Free energy of a sixteen-vertex model on the square lattice

Each edge of the infinite square lattice is empty (0) or carries a bond (1). A vertex has Boltzmann weight 3 with one bond or three bonds; 1 with two bonds in line or four bonds; and is otherwise forbidden. Bound κ = lim Z^(1/N), where Z sums these weights on a rectangle of N vertices, with the outgoing edges free. The free energy per vertex is −kT ln κ.

Bounds are rounded outwards (lower ones down, upper ones up). Gaps and percentages come from the printed numbers.

Let λₙ and μₙ be the growth factors of Z per row on an open strip and on a cylinder, with rows of n vertices. Building Z column by column instead uses a matrix S that is symmetric, because the weights are mirror symmetric. Rayleigh's principle for S, with half of a strip as trial vector, gives κ^(n−m) ≥ λₙ/λₘ for even m < n, and tr Sⁿ gives κⁿ ≤ μₙ for even n (Calkin–Wilf).

Each growth factor is the top eigenvalue of a transfer matrix T, in which a row stands for the n edges that lead to the next. Rows equivalent under spatial symmetry form one class. Entry (i, j) sums the weights of all rows of class j that can follow one of class i. Rows that are forbidden, or that nothing can follow, are left out.

With no vertices a row is one free edge, so λ₀ = 2.
Strip of 1, on 0, 1: T = [7 6; 6 8], so λ₁ = (15 + √145)/2 ≈ 13.521.
Strip of 2, on 00, 01, 11: T = [25 42 18; 21 46 24; 18 48 32] has the characteristic factor x³ − 103x² + 1064x − 1160, so λ₂ ≈ 91.512.
Cylinder of 2, joined both ways round, on 00, 01, 11: T = [19 6 18; 3 37 6; 18 12 20] has the characteristic factor x³ − 76x² + 1409x − 1640, so μ₂ ≈ 46.388.
Strip of 3, on 000, 001, 010, 011, 101, 111: T = [88 150 75 126 63 54; 75 163 63 138 84 72; 75 126 97 168 54 72; 63 138 84 184 72 96; 63 168 54 144 112 96; 54 144 72 192 96 128] maps (11, 12, 12, 13, 13, 14) to (6881, 7431, 7395, 8029, 8029, 8722), so 7395/12 ≤ λ₃ ≤ 6881/11. Numerically, λ₃ ≈ 619.45.
Cylinder of 3, on 000, 001, 011, 111: T = [28 171 27 54; 57 55 168 18; 9 168 82 60; 54 54 180 56] maps (12, 13, 14, 15) to (3747, 4021, 4340, 4710), so 4021/13 ≤ μ₃ ≤ 4710/15. Numerically, μ₃ ≈ 310.61.
Strip of 4, on 0000, 0001, 0010, 0011, 0101, 0110, 0111, 1001, 1011, 1111: T = [313 528 528 450 450 225 378 225 378 162; 264 577 450 489 489 189 414 300 504 216; 264 450 574 489 480 291 504 189 414 216; 225 489 489 562 504 252 552 252 552 288; 225 489 480 504 550 252 552 252 552 288; 225 378 582 504 504 394 672 162 432 288; 189 414 504 552 552 336 736 216 576 384; 225 600 378 504 504 162 432 400 672 288; 189 504 414 552 552 216 576 336 736 384; 162 432 432 576 576 288 768 288 768 512] maps (11, 12, 12, 13, 13, 13, 14, 13, 14, 15) to (46679, 50391, 50121, 54397, 54133, 54103, 58751, 54397, 58751, 63798), so 54103/13 ≤ λ₄ ≤ 63798/15. Numerically, λ₄ ≈ 4193.2.
Cylinder of 4, on 0000, 0001, 0011, 0101, 0111, 1111: T = [199 336 684 342 108 162; 84 721 276 138 675 54; 171 276 730 342 384 180; 171 276 684 379 384 180; 27 675 384 192 784 168; 162 216 720 360 672 272] maps (39, 42, 45, 45, 49, 53) to (81921, 88125, 94857, 94452, 102643, 111334), so 102643/49 ≤ μ₄ ≤ 94857/45. Numerically, μ₄ ≈ 2100.0.

Each eigenvalue lies between a Rayleigh quotient and the largest ratio (Tv)ᵢ/vᵢ of a positive vector (Collatz–Wielandt), and what follows uses those enclosures unrounded, or the exact values. The table takes the best m, and gives the least gap so far in ln κ over the estimated entropy, Δ ≈ 0.941 per vertex.
n | m | κ ≥ | κ ≤ | gap/Δ | time
1 | 0 | 6.7603 | – | – | <0.01 s
2 | 0 | 6.7643 | 6.8109 | 0.73% | <0.01 s
3 | 2 | 6.7691 | – | 0.65% | <0.01 s
4 | 2 | 6.76915 | 6.76948 | 0.0052% | <0.01 s
5 | 4 | 6.76921 | – | 0.0042% | <0.01 s
6 | 4 | 6.7692163 | 6.7692193 | 4.7×10⁻⁵% | <0.01 s
7 | 6 | 6.7692171 | – | 3.5×10⁻⁵% | <0.01 s
8 | 6 | 6.769217147 | 6.769217178 | 4.9×10⁻⁷% | <0.01 s

In ln κ, the row n = 4 lies 0.0011% of Δ below the best lower bound and 0.0041% above the best upper one, whereas the naive λ₄^(1/4) = 8.047 lies 18% above the upper.

Altogether 1.9123854446 ≤ ln κ ≤ 1.9123854493. Averaging each vertex weight independently, like Pauling, gives κ ≈ 4 × 27/16 = 6.7500, whose logarithm lies 0.30% of Δ below the lower bound.